Ground-state bootstrap of a double well coupled to three harmonic modes

On the whole of ℝ⁴, with ħ = 1, H = 0.5p_x² + 0.5p_y² + 0.5p_z² + 0.125p_w² + V and
  V = 0.25(x² − 1)² + (y − x²)² + 3(z − x²/2)² + 2w² + x²w².
Bound the ground energy E₀ on both sides.

Bounds, including derived ones, are rounded outwards (lower ones down, upper ones up). Widths, growth factors and percentages come from the printed numbers, and keep two significant digits.

Expanded, V = 2x⁴ + x²w² − 2x²y − 3x²z − 0.5x² + y² + 3z² + 2w² + 0.25. The ground state is invariant under w → −w and x → −x. The partial derivatives of V are
  V_x = 8x³ + 2xw² − 4xy − 6xz − x
  V_y = −2x² + 2y
  V_z = −3x² + 6z
  V_w = 2x²w + 4w
Stationarity, ⟨[H, O]⟩ = 0, gives
  O = xp_x: ⟨p_x²⟩ = 8⟨x⁴⟩ + 2⟨x²w²⟩ − 4⟨x²y⟩ − 6⟨x²z⟩ − ⟨x²⟩
  O = yp_y: ⟨p_y²⟩ = −2⟨x²y⟩ + 2⟨y²⟩
  O = zp_z: ⟨p_z²⟩ = −3⟨x²z⟩ + 6⟨z²⟩
  O = wp_w: ⟨p_w²⟩ = 8⟨x²w²⟩ + 16⟨w²⟩
  O = p_y: −2⟨x²⟩ + 2⟨y⟩ = 0
  O = p_z: −3⟨x²⟩ + 6⟨z⟩ = 0
So E₀ = ⟨ε⟩, with ε = 6x⁴ + 3x²w² − 5x²y − 7.5x²z − x² + 2y² + 6z² + 4w² + 0.25.

Every state has ⟨O†O⟩ ≥ 0, and the ground state also has ⟨O†[H, O]⟩ ≥ 0, as O cannot lower its energy. For O = ∂_x + W, with a polynomial W, these are ⟨P⟩ ≥ 0 and ⟨N⟩ ≥ 0, where
  P = xV_x + W² − W_x, N = ½V_xx − 2WV_x + 0.5W_x² + 0.5W_y² + 0.5W_z² + 0.125W_w², and likewise in the other variables, with their own ⟨p²⟩ from above as the first term of P.

From below:
  O = ∂_x + 0.4x: P₁ = 8x⁴ + 2x²w² − 4x²y − 6x²z − 0.84x² − 0.4
  O = ∂_y + 1.4y − 1.4x²: P₂ = 1.96x⁴ − 5.92x²y + 3.96y² − 1.4
  O = ∂_z + 2.4z − 1.2x²: P₃ = 1.44x⁴ − 8.76x²z + 11.76z² − 2.4
  O = ∂_w + 4w: P₄ = 8x²w² + 32w² − 4
  ε − 0.5P₁ − 0.5P₂ − 0.5P₃ − 0.125P₄ = 0.3x⁴ + x²w² − 0.04x²y − 0.12x²z − 0.58x² + 0.02y² + 0.12z² + 2.85
This equals 2.5 + x²w² + vᵀGv, where the positive pivots of G's Gaussian elimination show that it is a sum of squares:
  v = (z, y, x², 1), G = [0.12, 0, −0.06, 0; 0, 0.02, −0.02, 0; −0.06, −0.02, 0.3, −0.29; 0, 0, −0.29, 0.35], pivots ≈ 0.12, 0.020, 0.25, 0.014
Hence E₀ ≥ 2.5.

From above:
  O = ∂_x + 6.6x: N₅ = −105.6x⁴ − 26.4x²w² + 52.8x²y + 79.2x²z + 25.2x² + w² − 2y − 3z + 21.28
  O = ∂_y + 1.4y + 0.1x²: N₆ = 0.4x⁴ + 5.2x²y + 0.02x² − 5.6y² + 1.98
  O = ∂_z + 2.4z + 0.1x²: N₇ = 0.6x⁴ + 13.2x²z + 0.02x² − 28.8z² + 5.88
  O = ∂_w + 6w: N₈ = −24x²w² + x² − 48w² + 6.5
  −ε − 0.0634N₅ − 0.375N₆ − 0.215N₇ − 0.0856N₈ + 0.075V_y + 0.047V_z = 0.41604x⁴ + 0.72816x²w² − 0.29752x²y − 0.35928x²z − 0.98608x² + 0.1y² + 0.192z² + 0.0454w² + 0.2768y + 0.4722z − 4.162252
This equals −4.86 + 0.0454w² + 0.72816x²w² + vᵀGv:
  v = (z, y, x², 1), G = [0.192, 0, −0.17964, 0.2361; 0, 0.1, −0.14876, 0.1384; −0.17964, −0.14876, 0.41604, −0.49304; 0.2361, 0.1384, −0.49304, 0.697748], pivots ≈ 0.19, 0.10, 0.027, 0.051
Hence E₀ ≤ 4.86.

Give weight 1 to x and w and weight 2 to y, z and each momentum. Both conditions, for all O up to a total weight, and stationarity, for products of two such O, form a semidefinite program in the moments. Its least and greatest ⟨H⟩ bound E₀, and its duals are checked exactly. The width between the bounds is relative to the zero-point energy, E₀ − min V ≈ 3.22.

constraints | free moments | lower | upper | width | seconds
⟨V⟩ with position moments only | 14 | 0 | none | — | 0.04
weight 2, without ⟨O†[H, O]⟩ ≥ 0 | 11 | 2.54 | none | — | 0.05
weight 2 (12 operators) | 11 | 2.54 | 4.68 | 0.66 | 0.08
weight 3 (28 operators) | 36 | 3.2160 | 3.318 | 0.032 | 0.2
weight 4 (72 operators) | 87 | 3.22271 | 3.22314 | 1.3×10⁻⁴ | 2
weight 5 (144 operators) | 226 | 3.2228638 | 3.2228676 | 1.2×10⁻⁶ | 44

Trial states give E₀ ≤ 3.313 (Hartree product) and E₀ ≤ 3.2228663 (20 oscillator states a variable). The bootstrap's upper bound passes the first at weight 4.

With constraints left out at weight 4, each bound's distance from the opposite end of the best interval, [3.2228638, 3.2228663], grows by the factor in brackets:

restriction | lower | upper
no O above weight 2 mixes three variables | 3.22271 (×1.0) | 3.22316 (×1.1)
⟨O†O⟩ only without momenta | 2.67 (×3500) | 3.2304 (×27)
⟨O†O⟩ only to weight 3 | 3.2205 (×15) | 3.2250 (×7.7)
no O of weight 4 acts on x | 3.2175 (×34) | 3.296 (×260)
no O of weight 4 acts on y | 3.22226 (×3.9) | 3.2293 (×23)

The same constraints bound other means. The further columns are uncertified.

mean of | certified at weight 4 | a loose optimum at weight 2, without ⟨O†[H, O]⟩ ≥ 0 | Hartree product state
y | [0.35147, 0.35194] | 1.18 | 0.29
z | [0.17573, 0.17597] | 0.59 | 0.15
x² | [0.35147, 0.35194] | 1.18 | 0.29
y² | [0.51949, 0.51980] | 1.75 | 0.44
z² | [0.25084, 0.25092] | 0.55 | 0.23
w² | [0.11573, 0.11575] | 0.12 | 0.12
x²y² | [0.24921, 0.24981] | not fixed | 0.13
z²w² | [0.02865, 0.02868] | not fixed | 0.026
y²w² | [0.05902, 0.05907] | not fixed | 0.051

O = w − 0.02yw − 0.01zw − 0.02x²w has zero mean, ⟨O[H, O]⟩ ≤ 0.1212 and ⟨O²⟩ ≥ 0.1122, so E₁ − E₀ ≤ 1.081 (diagonalization gives 1.079). A Gaussian with variances 0.26, 0.35, 0.2 and 0.12, centred at (0, 0.26, 0.13, 0), gives E₀ ≤ 3.352, above the best upper bound by 4.0% of the zero-point energy. The harmonic approximation min V + ½Σω, with min V ≈ 0 and ω ≈ 0.54, 1.22, 2.03, 4.42, gives 4.105, which is provably too high.